Two electrons in an elliptic quantum dot in a magnetic field

Two electrons in a trap with frequencies 1 and 1.2, and a magnetic field of cyclotron frequency 1, have the relative Hamiltonian H = p² + ¼[1.25x² + 1.69y²] − 0.5L + λ/r on ℝ², in oscillator units, with λ = 9 and L the angular momentum. E₁ ≤ E₂ ≤ … are its singlet levels that are even under inversion.

Bounds, including ρ, are rounded outwards (lower ones down, upper ones up), and the starting bound on E₁₃ is lowered by a further 0.001. Gaps come from the printed numbers.

At λ = 0 the modes have frequencies ½[√(2.2² + 1²) ∓ √(0.2² + 1²)], so the levels 0.6984(i + ½) + 1.7182(j + ½), with i + j even, begin with 1.2083 at (0, 0), 2.6051 at (2, 0), 3.6249 at (1, 1), 4.0019 at (4, 0), 4.6447 at (0, 2), 5.0217 at (3, 1), 5.3987 at (6, 0), 6.0415 at (2, 2), 6.4185 at (5, 1), 6.7955 at (8, 0), 7.0613 at (1, 3), 7.4383 at (4, 2) and 7.8153 at (7, 1). The tangent 9/r ≥ 13.5/2.63 − 4.5r²/2.63³ takes 0.9895 off each squared trap frequency, leaving modes 0.0570 and 1.2074. So E₁ ≥ 5.765 from 5.1331 + 0.5 × 0.0570 + 0.5 × 1.2074 and E₂ ≥ 5.879 from 5.1331 + 2.5 × 0.0570 + 0.5 × 1.2074.

Trial functions are rᵏ exp(ilθ) exp(−0.3r²), with θ the angle from the x axis and |l| ≤ k ≤ D, where the two lowest powers of l = 0 enter only as 1 + λr to keep ⟨H²⟩ finite. H sends rᵏ to (l² − k²)rᵏ⁻² + λrᵏ⁻¹ + (1.2k + 1.2 − 0.5l)rᵏ + (0.0625 − 0.11 cos²θ)rᵏ⁺², and between l = −2, 0 and 2, cos²θ has diagonal 1/2, 1/2, 1/2 and couplings 1/4 and 1/4.

Levels rise with λ, and if Eₙ₊₁ ≥ ρ, a state with mean η < ρ and variance σ² proves Eₙ ≥ η − σ²/(ρ − η). So start from E₁₃ ≥ 7.814, and raise λ while the Ritz value of E₁₂ (D = 28) stays under that.
λ | Ritz values just below η | η − σ²/(ρ − η) | from here on
0.5 | 6.44, 6.60, 6.93, 7.31 | 7.6737 − (6.9×10⁻²⁴)/(7.814 − 7.6737) | E₁₂ ≥ 7.673
1 | 5.71, 6.77, 6.82, 7.07 | 7.5517 − (1.2×10⁻²⁴)/(7.673 − 7.5517) | E₁₁ ≥ 7.551
1.75 | 5.87, 5.94, 7.04, 7.27 | 7.3178 − (3.4×10⁻²²)/(7.551 − 7.3178) | E₁₀ ≥ 7.317
1.75 | 5.54, 5.87, 5.94, 7.04 | 7.2686 − (2.6×10⁻¹⁸)/(7.317 − 7.2686) | E₉ ≥ 7.268
2.25 | 5.42, 5.79, 6.09, 6.11 | 7.2201 − (1.2×10⁻²¹)/(7.268 − 7.2201) | E₈ ≥ 7.22
4.5 | 5.65, 6.63, 6.77, 6.84 | 7.1759 − (2.2×10⁻²³)/(7.22 − 7.1759) | E₇ ≥ 7.175
5 | 5.11, 5.82, 6.86, 6.92 | 7.0599 − (2.2×10⁻²³)/(7.175 − 7.0599) | E₆ ≥ 7.059
5 | 4.80, 5.11, 5.82, 6.86 | 6.9237 − (1.1×10⁻²⁰)/(7.059 − 6.9237) | E₅ ≥ 6.923
5 | 4.80, 5.11, 5.82 | 6.8595 − (7.5×10⁻²⁴)/(6.923 − 6.8595) | E₄ ≥ 6.859
7.75 | 5.96, 6.40 | 6.7774 − (1.0×10⁻²²)/(6.859 − 6.7774) | E₃ ≥ 6.777
8.5 | 6.25 | 6.7245 − (4.5×10⁻²⁴)/(6.777 − 6.7245) | E₂ ≥ 6.724

At λ = 9, take ρ = 6.724. The same inequality, Temple's, now bounds E₁ from the unrounded η and σ². E₁'s gap is relative to its Coulomb shift 5.23.
D | functions | E₁ | σ² for E₁ | gap | time
4 | 12 | [6.13, 6.47] | 0.084 | 6.5% | 8 ms
6 | 24 | [6.428, 6.441] | 0.0035 | 0.25% | 10 ms
8 | 40 | [6.43927, 6.43959] | 8.9×10⁻⁵ | 0.0061% | 20 ms
12 | 84 | [6.439564592, 6.439564672] | 2.2×10⁻⁸ | 1.5×10⁻⁶% | 50 ms
Neither 2.6051 nor 5.879 could have served as Temple's ρ for E₁. E₁'s trial state has weights 0.0017, 0.1635, 0.7420, 0.0893, 0.0034 in l = −2, 0, 2, 4, 6, and under 0.0001 in each other l.